Barta bounds for the even (0,3) level of charges 3 and 1 in a plane at R = 6

An electron in ℝ² has H = −½Δ − 3/r_A − 1/r_B in atomic units, with A and B fixed 6 apart. With ξ = (r_A+r_B)/6 and η = (r_B−r_A)/6, the even (0,3) state is f(ξ)g(η), where f has no node and g has 3 nodes. We enclose its energy E without any integral.

Bounds are rounded outwards (lower ones down, upper ones up). Gaps come from the printed bounds.

For E = −(1/18)p², 2r_Ar_B(H−E) acts on fg as the sum of
X = −(ξ²−1)∂² − ξ∂ + p²(ξ²−1) − 24ξ and Y = −(1−η²)∂² + η∂ + p²(1−η²) − 12η.
X's lowest eigenvalue α and Y's fourth β grow with p and cancel at this level, so α + β ≥ 0 at some p proves E ≥ −(1/18)p². Barta's inequality, applied between the nodes, keeps them within the ranges of Xf/f and Yg/g for trial functions with the right numbers of nodes. These ratios have poles unless Xf and Yg vanish at the nodes.

From below, take p = 4.8, t = (ξ−1)/(ξ+1) in [0,1), and f = (ξ+1)^(2) e^(−4.8ξ). Then Xf/f has the term (9.6×2.5 − 24)ξ = 0, and the rest is −20.2 − 3t, which runs from −20.200 at t = 0 to −23.200 at 1. So α ≥ −23.20.
Put g = (η+0.913)(η−0.661)(η−0.966)exp(∫v dη) with v = ℓ + (η+0.913)(η−0.661)(η−0.966)(−0.283), where ℓ ≈ 1.998 + 2.725η − 1.303η² has the least degree that makes Yg vanish at −0.913, 0.661 and 0.966. Then Yg/g = 23.04 − 12η − 23.04η² − (1−η²)(6.326 + 8.669η + 3.903η² − 7.564η³ − 0.466η⁴ + 0.623η⁵ + 0.080η⁶) + η(1.833 + 2.965η − 1.101η² − 0.283η³) − (−7.777 − 17.148η − 16.666η² + 7.009η³ + 1.698η⁴), the last bracket coming from differentiating the factor (η+0.913)(η−0.661)(η−0.966). That is
24.491 − 1.687η − 0.987η² + 8.124η³ + 2.388η⁴ − 8.187η⁵ − 0.546η⁶ + 0.623η⁷ + 0.080η⁸,
whose turning and end values are 26.554 at η = −1, 24.236 at −0.68, 24.741 at −0.25, 24.113 at 0.32, 24.973 at 0.82 and 24.299 at 1. So β ≥ 24.11, α + β ≥ 0.91, and E ≥ −(1/18)(4.8)² ≥ −1.28. Here and below, coefficients are shown rounded, but each step and value uses the exact ones.

From above, take p = 4.235, and f = (ξ+1)^(2.3335) e^(−4.235ξ). Then Xf/f has the term (8.47×2.8335 − 24)ξ ≤ −0.000255, and the rest is −20.9315 − 4.2785t, which runs from −20.9315 at t = 0 to −25.2100 at 1. Adding the ξ term's −0.000255, α ≤ −20.931.
Put g = (η+0.8553)(η−0.6219)(η−0.9624)exp(∫v dη) with v = ℓ + (η+0.8553)(η−0.6219)(η−0.9624)(0.0502), where ℓ ≈ 1.8387 + 1.9494η − 0.7344η² has the least degree that makes Yg vanish at −0.8553, 0.6219 and 0.9624. Then Yg/g = 17.9352 − 12η − 17.9352η² − (1−η²)(5.3873 + 5.5851η + 0.9291η² − 2.7602η³ + 0.7864η⁴ − 0.0774η⁵ + 0.0025η⁶) + η(1.8644 + 1.9114η − 0.7710η² + 0.0502η³) − (−8.3588 − 15.4242η − 10.2483η² + 4.5529η³ − 0.3012η⁴)
= 20.9067 − 0.2966η − 1.3173η² + 3.0215η³ + 0.4941η⁴ − 2.6828η⁵ + 0.7838η⁶ − 0.0774η⁷ + 0.0025η⁸,
whose turning and end values are 20.9052 at η = −1, 20.0504 at −0.77, 20.9205 at −0.09, 20.7580 at 0.43, 20.8987 at 0.87 and 20.8345 at 1. So β ≤ 20.921, α + β ≤ −0.01, and E ≤ −(1/18)(4.235)² ≤ −0.996.

At p = 4.8, β's floor 24.11 becomes 21.82 with the node −0.913 at −0.963, 21.32 with the node −0.913 at −0.863, 18.61 with the node 0.661 at 0.611, 14.74 with the node 0.661 at 0.711, −47.52 with the node 0.966 at 0.916 and 23.52 without the coefficient −0.283. Without (ξ+1)^(2), Xf/f would fall like −19.2ξ and give no bound.

Tuning p, the nodes and the polynomials in the two exponents, of the listed degrees in t and η, gives these bounds on E. It starts from a fit to the finite-difference results below. The slack is how far the floors lie under α and β at the true p.
degrees | lower | upper | gap/(−E) | slack under α, β | time
0, 3 | −1.24 | −0.99 | 25% | 4, 0.2 | 0.1 s
0, 4 | −1.23 | −0.99 | 24% | 4, 0.2 | 0.2 s
1, 5 | −1.0160 | −1.0100 | 0.59% | 0.002, 0.03 | 0.2 s
1, 6 | −1.0145 | −1.0113 | 0.32% | 0.002, 0.008 | 0.2 s
2, 7 | −1.01428 | −1.01337 | 0.090% | 0.0004, 0.006 | 0.3 s
3, 9 | −1.01392 | −1.01380 | 0.012% | 3×10⁻⁶, 0.0009 | 0.4 s
4, 11 | −1.0138610 | −1.0138533 | 0.00076% | <10⁻⁶, 7×10⁻⁵ | 0.4 s

Finite differences, uncertified, give E ≈ −1.01386 and α = −β ≈ −21.03, with g vanishing at η ≈ −0.860, 0.623 and 0.963.